Completing the square for He₂H₂⁵⁺ as a piece of the square lattice

Nuclei 1–4, of charges 2, 1, 1, 2, are fixed in the xy plane at (0,0), (1,0), (1,1) and (2,1). An electron in ℝ³, at distances r₁, …, r₄ from them, has H = −½Δ − 2/r₁ − 1/r₂ − 1/r₃ − 2/r₄ in atomic units. We bound its ground energy E from below by an inequality that holds point by point.

Bounds are rounded outwards (lower ones down, upper ones up). Gaps, and the percentages of them closed, come from the printed numbers.

For any real vector field F, ‖∇ψ + Fψ‖² ≥ 0 shows that E is at least the infimum of W = V + ½div F − ½|F|², V being H's potential. With unit vectors uᵢ pointing away from the nuclei, div uᵢ = 2/rᵢ. So F = 2u₁ + u₂ + u₃ + 2u₄ cancels V exactly, but reaches |F| = 6 far away and proves only E ≥ −18.

The point group C₂h makes the sites within {1,4} and {2,3} equivalent. The distances are
site | to 1 | to 2 | to 3 | to 4
1 | 0 | 1 | 1.41 | 2.24
2 | 1 | 0 | 1 | 1.41

Keep those cusps but let F = Σ fᵢuᵢ weaken with tᵢ = rᵢ/(rᵢ + 1). Then V + ½div F = Σ [(fᵢ − Zᵢ)/rᵢ + ½uᵢ·∇fᵢ], Zᵢ being the charges. Tuning the coefficients, and then searching among round ones nearby, gives
f₁ = 2 − 0.5t₁ − 4.5t₁² + 2t₁t₂ + 1.5t₁t₃ − 0.5t₁t₄,
f₂ = 1 − 3.5t₂ − 3t₂² + 3t₂t₁ + t₂t₃ + 3t₂t₄,
and the others by symmetry. Far away every t is 1, so Σ fᵢ = 2×0 + 2×1.5 = 3 and W = −4.5. At some nearer points, in floating point, with W from the two rounded columns before it:
point | all tᵢ | all fᵢ | V + ½div F | ½F² | W
centroid | 0.53 0.33 0.33 0.53 | 0.96 0.67 0.67 0.96 | −5.090 | 0.000 | −5.090
midway 1–2 | 0.33 0.33 0.53 0.64 | 1.71 0.65 0.04 0.71 | −4.488 | 0.194 | −4.682
midway 1–3 | 0.41 0.41 0.41 0.61 | 1.49 0.48 0.48 0.77 | −4.575 | 0.394 | −4.969
1 beyond 1, seen from the centroid | 0.50 0.66 0.70 0.76 | 1.62 0.35 0.18 0.63 | −1.473 | 3.853 | −5.326
1 beyond 2, seen from the centroid | 0.59 0.50 0.67 0.69 | 1.13 0.75 0.22 0.74 | −2.050 | 3.072 | −5.122
At a nucleus W stays finite, but can depend on the direction of approach: −3.91 ± 1.07 at 1 and −4.53 ± 0.24 at 2. The lowest value that a search finds is −5.422, at the distances 1.1, 0.62, 0.96, 1.4 from the nuclei. Points prove nothing between them, so interval arithmetic covers space, up to symmetry, with about 70000 boxes, and proves W ≥ −5.43 in all of them and beyond. Hence E ≥ −5.43.

W is concave in the coefficients, so tuning them is a convex problem. The proved floors below come from unrounded coefficients, tuned with a penalty on their size and a margin far away to spare boxes; the last column is the optimum without those, on sample points and uncertified. If ten million boxes give no proof, the penalty is raised, and the table counts only the last try. Gaps are measured from the top of −5.1550 ≤ E ≤ −5.1468, which 15 Sturmian shells give in 2.0 s.
terms in fᵢ | coefficients | E ≥ | gap/(−E) | boxes | time | optimum
tᵢ | 2 | −8.14 | 58% | 3000 | 0.3 s | −8.11
up to tᵢ² | 4 | −6.69 | 30% | 10000 | 0.4 s | −6.64
up to tᵢ⁴ | 8 | −6.01 | 17% | 40000 | 0.6 s | −5.99
up to tᵢ², tᵢtⱼ | 10 | −5.32 | 3.4% | 400000 | 2.4 s | −5.30
up to tᵢ³, tᵢtⱼ | 12 | −5.232 | 1.7% | 2000000 | 8.8 s | −5.230
up to tᵢ⁴, tᵢtⱼ, tᵢ²tⱼ, tᵢtⱼ² | 26 | −5.195 | 0.94% | 7000000 | 29 s | −5.191

From the optimum −6.64, two more powers of tᵢ close 44% of the gap, and the products tᵢtⱼ instead close 90%. Leaving out one product and its symmetric partners lowers the optimum −5.30 to −5.46 for t₁t₂ (1 apart), −5.42 for t₁t₃ (1.41 apart) and −5.37 for t₁t₄ (2.24 apart), but widens the fourth row's optimal gap by under a fifth for t₂t₃ (1 apart).